First stop band for sound in a laminate of four layers

Longitudinal waves cross an infinite laminate of period 1, obeying −(p u′)′ = λ w u with λ = (2πν)². Its layers have thicknesses d = 0.2, 0.1, 0.3 and 0.4, moduli p = 2, 2, 5 and 4, and densities w = 3, 1.5, 12 and 5. Bound the frequencies ν₁ and ν₂ at the edges of the first gap.

Bounds are rounded outwards (lower ones down, upper ones up). Percentages come from the printed numbers, and those after “at least” are rounded down.

The edges are the two lowest antiperiodic eigenvalues λⱼ = 1/xⱼ, and by Hadamard's theorem the period's transfer matrix has (2 + tr T)/4 = Π(1 − λxⱼ). A layer with r = d/p, m = wd and φ² = λrm multiplies (u, pu′) by [[cos φ, r sin φ/φ], [−λm sin φ/φ, cos φ]]. The running product T is a power series with exact rational coefficients, shown here cut short and rounded:

through layer | r | m | T₁₁ | T₁₂ | T₂₁ | T₂₂
1 | 0.1 | 0.6 | 1 − 0.03λ + 0.00015λ² | 0.1 − 0.001λ | −0.6λ + 0.006λ² | 1 − 0.03λ + 0.00015λ²
2 | 0.05 | 0.15 | 1 − 0.06375λ + 0.00060234λ² | 0.15 − 0.0029375λ | −0.75λ + 0.0129375λ² | 1 − 0.04875λ + 0.00043359λ²
3 | 0.06 | 3.6 | 1 − 0.21675λ + 0.011828λ² | 0.21 − 0.0242225λ | −4.35λ + 0.45304λ² | 1 − 0.69675λ + 0.037658λ²
4 | 0.1 | 2 | 1 − 0.75175λ + 0.094973λ² | 0.31 − 0.11823λ | −6.35λ + 1.3882λ² | 1 − 1.2168λ + 0.17144λ²

The full, unrounded product has
(2 + tr T)/4 ≈ 1 − 0.492125 λ + 0.0666043 λ² − 0.00350004 λ³ + 9.78006×10⁻⁵ λ⁴ − 1.69470×10⁻⁶ λ⁵ + …

The xⱼ are the Green's operator's eigenvalues, all positive, and Newton's identities give its traces sₙ = Σ xⱼⁿ:
s₁ = Σr Σm/4 = 0.31×6.35/4 = 0.492125
s₂ ≈ 0.492125 s₁ − 0.0666043 × 2 ≈ 0.108978
s₃ ≈ 0.492125 s₂ − 0.0666043 s₁ + 0.00350004 × 3 ≈ 0.0313533
s₄ ≈ 0.492125 s₃ − 0.0666043 s₂ + 0.00350004 s₁ − 9.78006×10⁻⁵ × 4 ≈ 0.00950259
s₅ ≈ 0.492125 s₄ − 0.0666043 s₃ + 0.00350004 s₂ − 9.78006×10⁻⁵ s₁ + 1.69470×10⁻⁶ × 5 ≈ 0.00292997

Since x₁ ≤ s₁, ν₁ ≥ 0.226 (Lyapunov, Krein). The ratio sₙ/sₙ₋₁ bounds x₁ from below, being a weighted mean of the xⱼ. Likewise the roots of (s₃ − xs₂)(s₅ − xs₄) = (s₄ − xs₃)² are Ritz values, and bound x₁ and x₂ from below. From these s₂ to s₅, x² − 0.40661x + 0.029785 ≈ 0, so x₁ ≥ 0.31076 and x₂ ≥ 0.0958. Each leaves less of s₅ for the other: x₁⁵ + x₂⁵ ≤ s₅, with x₂ ≤ x₁, gives x₁ ≤ 0.31127 and x₂ ≤ 0.127. The exact traces confirm all four. Without rounding, in terms of ν = 1/(2π√x), and ending at other traces, against a true gap of about 0.20157 (uncertified, from the roots of 2 + tr T):

last trace | ν₁ | ν₂ | share of the gap proved
1 | ≥ 0.226 | ≥ 0.320 | none
2 | [0.277, 0.339] | ≥ 0.329 | none
3 | [0.283, 0.297] | ≥ 0.359 | 30.8%
4 | [0.2848, 0.2877] | [0.393, 0.725] | 52.2%
5 | [0.28526, 0.28550] | [0.448, 0.515] | 80.6%
6 | [0.285321, 0.285336] | [0.477, 0.492] | 95.1%
7 | [0.2853252, 0.2853261] | [0.4852, 0.4876] | 99.2%
8 | [0.2853254, 0.2853256] | [0.48660, 0.48701] | 99.9%
9 | [0.2853255, 0.2853256] | [0.486843, 0.486914] | 99.97%

Nine traces take 15 ms and forbid 0.2853256 < ν < 0.486843, a band 52% as wide as its central frequency. By their upper bounds, the two edges supply at least 63% and 21% of s₁, and 96% and 3.8% of s₃. The travel time is Σ√(rm) ≈ 0.245 + 0.0866 + 0.465 + 0.447, so Bragg's condition gives ν ≈ 0.402, inside the gap.